Gap of an XYZ ferromagnet at its factorizing field on the square bilayer

Spins ½ sit on the square bilayer (each site has 4 in-plane bonds and 1 interlayer bond). H sums a term h over the bonds: P + (2/3)Q, where P projects on 3|↑↑⟩ − 4|↓↓⟩ and Q on the singlet. Bound the least nonzero level Δ in the limit of large tori.

All bounds are rounded outwards (lower ones down, upper ones up). The percentage width comes from the printed bounds.

In Pauli matrices, h = 5/12 − (61/150)XX′ + (11/150)YY′ + (1/12)ZZ′ − (7/100)(Z + Z′). The two uniform products of |↑⟩ ± (√3/2)|↓⟩ have zero energy, and overlap by 1/7 per site.

Upper bounds. Call one ground state's spin 0 and the orthogonal spin 1. Then h gives 01 the energy 61/75 and 11 the energy 1/25, with amplitude 11/75 for 01 ↔ 10 and −2√3/25 for 01 ↔ 11. Waves of a few flips become orthogonal to both ground states on large tori. One flip spread evenly over all sites costs 5 × 24/25 = 24/5. The normalized uniform waves of one flip, two on in-plane bonds and two on interlayer bonds have the matrix [[24/5,−4√6/25,−2√6/25], [−4√6/25,491/75,0], [−2√6/25,0,491/75]], whose lowest level gives Δ ≤ 4.70. The best one-flip Bloch wave found gives Δ ≤ 3.33334. Allowing up to 4 moves away from one flip gains nothing in the first 6 digits.

Lower bounds come from H² ≥ γH. In H², products of disjoint bonds are ≥ 0, and adjacent ones obey {h,h′} ≥ −c(h + h′), with c set by the worse parity sector of three spins:
on ↓↑↑, ↑↓↑, ↑↑↓, ↓↓↓: h + h′ = [[52,−25,0,−36], [−25,50,−25,0], [0,−25,52,−36], [−36,0,−36,96]]/75, {h,h′} = [[1350,−1300,1921,−2628], [−1300,1250,−1300,1800], [1921,−1300,1350,−2628], [−2628,1800,−2628,4608]]/5625, c = 0.1464 ≤ 0.147
Also (2/3)h ≤ h² ≤ h. So each bond is left with γ = 2/3 − 8 × 0.147 ≈ −0.51, which proves nothing.

Knabe's argument squares the star of bonds at each site, which counts each adjacent pair once and each h² twice. The star of 5 has gap ≥ 0.774. Then each bond is left with γ = 0.774 + 0.774 − 1, and Δ ≥ 0.548.
The squares of bonds have gap 4/3. Square each instead, correct the count of h², and pay c for the adjacent pairs left over. Then the weakest bonds, the in-plane ones, are left with γ = 3 × 4/3 − 2 − 2 × 0.147, and Δ ≥ 1.706.

A semidefinite program instead splits H² − γH, sharing out its nearby products and each P and Q among clusters so that every cluster's operator is ≥ 0:
clusters added | shapes so far | unknown weights | Δ ≥ | seconds
three connected sites | 3 | 8 | fails (≈ −0.33) | 0.01
a site with its neighbours and all their mutual bonds | 4 | 15 | 0.749 | 0.05
loops of 4 sites | 6 | 26 | 2.42 | 0.08
all connected sets of 4 | 16 | 95 | 2.42 | 0.2
all connected sets of 5 | 51 | 533 | 2.77 | 1
two loops with a common bond, up to 7 sites | 55 | 598 | 3.33329 | 1
Without the products of disjoint bonds, the last row would give 0.749.

So 3.33329 ≤ Δ ≤ 3.33334, a width of 0.0015% of the upper bound.